Is there a gap in a qubit chain with the moves 001 ↔ 100 and 101 ↔ 110?

Each site of an infinite chain has the states |0⟩, |1⟩, and H = Σhᵢ, where hᵢ acts on 3 consecutive sites as P₁ + P₂ + (1/2)P₃, with orthogonal projectors on
P₁: 2|001⟩ + 3|100⟩
P₂: 3|101⟩ − 2|110⟩
P₃: the span of |010⟩, |011⟩, |111⟩
Bound Δ, the infimum of the positive spectrum over all finite defects and domain walls between zero-energy states.

All bounds are rounded outwards (lower ones down, upper ones up). The percentage width comes from the printed bounds, as does the percentage after “at least”, which is rounded down.

The moves conserve the count N(1). Up to period 3, the repeating pattern on which no term acts is 0.

Upper bounds. H maps a finite defect in such patterns only to other shapes and positions of it, and any positive level among these is at least Δ (z is the Bloch phase per step, tried at ±1). A search of hundreds of defects for low levels gave this example:
- …000 1 000… only hops, in steps of 2. On it 26H = 39 + 12z + 12z⁻¹. At z = −1 this is 15/26.

On 4 sites, h₁+h₂ splits the strings on which it acts into connected classes:
0001 0100: [[8,12], [12,31]]/26, characteristic polynomial 26x² − 39x + 4, eigenvalues (39 − √1105)/52, (39 + √1105)/52
0010 1000: [[21,12], [12,18]]/26, characteristic polynomial 26x² − 39x + 9, eigenvalues (39 − 3√65)/52, (39 + 3√65)/52
0011 1001 1010 1100: [[21,12,0,0], [12,26,0,12], [0,0,31,−12], [0,12,−12,26]]/26, characteristic polynomial 676x⁴ − 2704x³ + 3599x² − 1790x + 255, eigenvalues 0.235, 0.698, 1.30, 1.76
0101 0110: [[31,−12], [−12,21]]/26, eigenvalues 1/2, 3/2
0111 (and 1 more with this spectrum): 1
1011 1101 1110: [[31,−12,0], [−12,26,−12], [0,−12,21]]/26, characteristic polynomial (x − 1)(676x² − 1352x + 363), eigenvalues (26 − √313)/26, 1, (26 + √313)/26

On 5 sites, h₁+h₂+h₃ has these lowest classes:
00001 00100 10000: [[8,12,0], [12,39,12], [0,12,18]]/26, characteristic polynomial 338x³ − 845x² + 435x − 36, eigenvalues 0.102, 0.570, 1.83
00010 01000: [[21,12], [12,31]]/26, eigenvalues 1/2, 3/2
00011 01001 01010 01100: [[21,12,0,0], [12,39,0,12], [0,0,44,−12], [0,12,−12,39]]/26, eigenvalues 0.513, 1.03, 1.71, 2.24
00101 00110 10001 10010 10100 11000: [[39,−12,12,0,0,0], [−12,29,0,12,0,0], [12,0,26,0,12,0], [0,12,0,39,0,12], [0,0,12,0,49,−12], [0,0,0,12,−12,26]]/26, eigenvalues 0.356, (65 − √745)/52, 0.838, (65 + √745)/52, …
00111 10011 10101 10110 11001 11010 11100: [[34,12,0,0,0,0,0], [12,39,0,0,12,0,0], [0,0,49,−12,−12,0,0], [0,0,−12,39,0,−12,0], [0,12,−12,0,34,0,12], [0,0,0,−12,0,39,−12], [0,0,0,0,12,−12,39]]/26, eigenvalues 0.544, 0.797, 1.03, 1.62, …
10111 11011 11101 11110: [[44,−12,0,0], [−12,39,−12,0], [0,−12,39,−12], [0,0,−12,34]]/26, characteristic polynomial 676x⁴ − 4056x³ + 8669x² − 7755x + 2430, eigenvalues 0.735, 1.20, 1.80, 2.26

A short certificate, checked exactly, is M = 0.25{h₁,h₂} + 0.57{h₂,h₃} + 0.18{h₃,h₄} + 0.3{h₁,h₃} + 0.7{h₂,h₄} + {h₁,h₄} + ΣᵢΣ_P aᵢ(P) g(P) Pᵢ ≥ 0, where h = Σg(P) P:
projector | g | a₁, a₂, a₃, a₄ | g − Σa
P₁ | 1 | 0.21, 0.3, −0.23, 0.22 | 0.5
P₂ | 1 | 0.6, −0.6, 0.4, 0.1 | 0.5
P₃ | 1/2 | −0.05, −0.14, 0.1, 0.09 | 0.5
The anticommutators have total weight 1 at each distance up to 3, as in H², and farther terms commute and have products ≥ 0. So the translates of M add up to at most H² − 0.5H, and Δ ≥ 0.5.

Lower bounds. Let εₘ be the least nonzero level of m consecutive terms with open ends. Terms more than 2 apart commute, so their products are ≥ 0, and ‖h‖ ≤ 1. Squaring the block and adding its translates, as Knabe did, then gives Δ ≥ (mεₘ − 2²)/(m − 2), which no length below makes positive. More flexibly, a semidefinite program makes Σᵢⱼhᵢhⱼ/(m − |i − j|) − γΣhᵢ/m + Y⊗1 − 1⊗Y ≥ 0 on the block, where Y acts on the excited states of m − 1 terms, within each class of strings that they connect. Over all translates Y cancels and only distant products are missing, so H² ≥ γH and Δ ≥ γ.
m | largest matrix | εₘ ≥ | in the class of | unknowns in Y | γ | seconds
3 | 7 | 0.1022 | 00001 | 27 | 0.576923 | 0.06
4 | 13 | 0.1262 | 000001 | – | not run | 0.01
5 | 24 | 0.1244 | 0000001 | – | not run | 0.01
6 | 46 | 0.1286 | 00000001 | – | not run | 0.02
7 | 86 | 0.1283 | 000000001 | – | not run | 0.04
8 | 166 | 0.1289 | 0000000001 | – | not run | 0.09
9 | 314 | 0.1289 | 00000000001 | – | not run | 0.4

What mattered at m = 3. Each version of that inequality is limited by a worst block state (uncertified), whose products at distance 0, 1, … add up to about the best γ, in units of its energy. With Y = 0 it has 33, 11, 56% of its energy on successive terms, whereas Y forces equal shares.
version | % of its energy in the leading parts of h | products by distance | γ
Y = 0 | P₁: 89, P₃: 11 | 0.944, −0.216, −1.187 | none
full | P₃: 87, P₁: 13 | 0.567, 0.133, −0.123 | 0.576923

So 0.576923 ≤ Δ ≤ 15/26, a width of under 0.001% of the upper bound. The level ε₉ ≤ 0.1290, with ≈0, <1, <1, 1, 1, 8, 5, 49, 36% of its energy on successive terms, lies at least 77% below Δ: the ends put it inside the bulk gap.